The best order of 8 unequal screened charges in a quartic well

8 classical particles move on the x axis: 4 of kind A (charge q = 1, trap energy 0.25x⁴), 3 of kind B (charge q = 2, trap energy 0.5x⁴) and 1 of kind C (charge q = 6, trap energy 1.5x⁴). A pair at distance r adds qq′ exp(−r)/r. Find the order in the ground state, and enclose its energy E₀.

Bounds, including the cost of other orders, are rounded outwards (lower ones down, upper ones up), and the closest rival's energy down and its slack up. Percentages come from the printed bounds.

In a fixed order each pair energy is convex in x′ − x, so it lies above its tangent at trial positions, a constant force qq′ e⁻ʳ(1 + r)/r². The particles then decouple. With G the net force on one from the others, minimizing qx⁴/4 − Gx gives E ≥ E_trial − Σ [qx⁴/4 − Gx + ¾(G⁴/q)^(1/3)] for that whole order. Take AACABBBA at −2.049, −1.63, −0.888, −0.138, 0.355, 0.938, 1.516, 2.036. For each later particle, a row gives the distance, the pair energy and the force on that particle.
A₁ | 0.419, 1.5697, 5.316 | 1.161, 1.61846, 3.0125 | 1.911, 0.07741, 0.1179 | 2.404, 0.07517, 0.1064 | 2.987, 0.03377, 0.0451 | 3.565, 0.01587, 0.0203 | 4.085, 0.00412, 0.0051
A₂ | 0.742, 3.85036, 9.0395 | 1.492, 0.15075, 0.2518 | 1.985, 0.13842, 0.2082 | 2.568, 0.05973, 0.083 | 3.146, 0.02735, 0.036 | 3.666, 0.00698, 0.0089
C₃ | 0.75, 3.77893, 8.8175 | 1.243, 2.78536, 5.0262 | 1.826, 1.05842, 1.6381 | 2.404, 0.45103, 0.6386 | 2.924, 0.11023, 0.1479
A₄ | 0.493, 2.47786, 7.5039 | 1.076, 0.63375, 1.2227 | 1.654, 0.2313, 0.3711 | 2.174, 0.05231, 0.0764
B₅ | 0.583, 3.82999, 10.3994 | 1.161, 1.07898, 2.0083 | 1.681, 0.22152, 0.3533
B₆ | 0.578, 3.88249, 10.5996 | 1.098, 0.60754, 1.1608
B₇ | 0.52, 2.28662, 6.684
particle | G | qx³ | slack
A₁ | −8.6233 | −8.6025 | 1.7×10⁻⁵
A₂ | −4.3114 | −4.3307 | 2.4×10⁻⁵
C₃ | −4.2163 | −4.2014 | 7.9×10⁻⁶
A₄ | 0.0131 | −0.0026 | 0.0042
B₅ | 0.0837 | 0.0895 | 2.2×10⁻⁵
B₆ | 1.6279 | 1.6506 | 4.9×10⁻⁵
B₇ | 6.9899 | 6.9683 | 1.7×10⁻⁵
A₈ | 8.4364 | 8.4398 | 4.7×10⁻⁷
The rows' pair energies sum to 3.3945 + 4.23359 + 8.18397 + 3.39522 + 5.13049 + 4.49003 + 2.28662, and the trap adds 14.43608. The minimum for AACABBBA is therefore in [45.5461, 45.5505].

trial for AACABBBA | lower | upper | gap/E₀
equal spacing 0.6 from −2.1, matched to the equilibrium | 23 | 48 | 55%
equilibrium rounded to 0.1 | 34 | 46 | 26%
equilibrium rounded to 0.01 | 45.454 | 45.553 | 0.22%
equilibrium rounded to 0.001 | 45.5461 | 45.5505 | 0.0097%

The closest rival, AABBBCAA, taken at −2.059, −1.656, −1.186, −0.609, −0.009, 0.885, 1.628, 2.048, has the unbalanced forces 0.012, 0.027, −0.043, −0.028, 0.058, −0.042, 0.01, 0.001, so it can't go below its energy less its slack, 45.674 − 0.015 = 45.659. Certifying all 140 orders (up to reflection) at their equilibria, in interval arithmetic, took 0.2 s. The table has the lowest 14 and the highest two.
rank | order | spacings | E, at least
1 | AACABBBA | 0.42, 0.74, 0.75, 0.49, 0.58, 0.58, 0.52 | 45.5504
2 | AABBBCAA | 0.40, 0.47, 0.58, 0.60, 0.89, 0.74, 0.42 | 45.674
3 | AABBBACA | 0.40, 0.46, 0.57, 0.58, 0.49, 0.74, 0.81 | 45.685
4 | AACBABBA | 0.42, 0.74, 0.88, 0.48, 0.47, 0.58, 0.52 | 45.691
5 | ABBBAACA | 0.52, 0.57, 0.57, 0.47, 0.37, 0.73, 0.81 | 45.718
6 | ABBABACA | 0.52, 0.57, 0.46, 0.46, 0.48, 0.73, 0.81 | 45.732
7 | AACBBABA | 0.42, 0.74, 0.89, 0.60, 0.46, 0.46, 0.52 | 45.745
8 | ABABBACA | 0.51, 0.46, 0.46, 0.58, 0.49, 0.74, 0.81 | 45.766
9 | AABBABCA | 0.40, 0.46, 0.57, 0.47, 0.48, 0.87, 0.81 | 45.803
10 | AABABBCA | 0.40, 0.46, 0.45, 0.46, 0.59, 0.88, 0.81 | 45.867
11 | AABBACBA | 0.40, 0.47, 0.58, 0.49, 0.76, 0.87, 0.53 | 45.869
12 | ABABABCA | 0.51, 0.46, 0.45, 0.46, 0.47, 0.87, 0.81 | 45.889
13 | AACAABBB | 0.42, 0.74, 0.74, 0.38, 0.47, 0.57, 0.60 | 45.896
14 | ABBAABCA | 0.52, 0.57, 0.45, 0.36, 0.47, 0.87, 0.81 | 45.904
139 | BBAAAABC | 0.58, 0.44, 0.34, 0.34, 0.34, 0.45, 0.84 | 47.51
140 | BAAAABBC | 0.46, 0.34, 0.33, 0.34, 0.45, 0.58, 0.85 | 47.58
The first equilibrium's energy is at most 45.5505. So 45.5504 ≤ E₀ ≤ 45.5505, and the ground state is AACABBBA. Any inequivalent order costs at least 0.12 more, about 0.26% of E₀.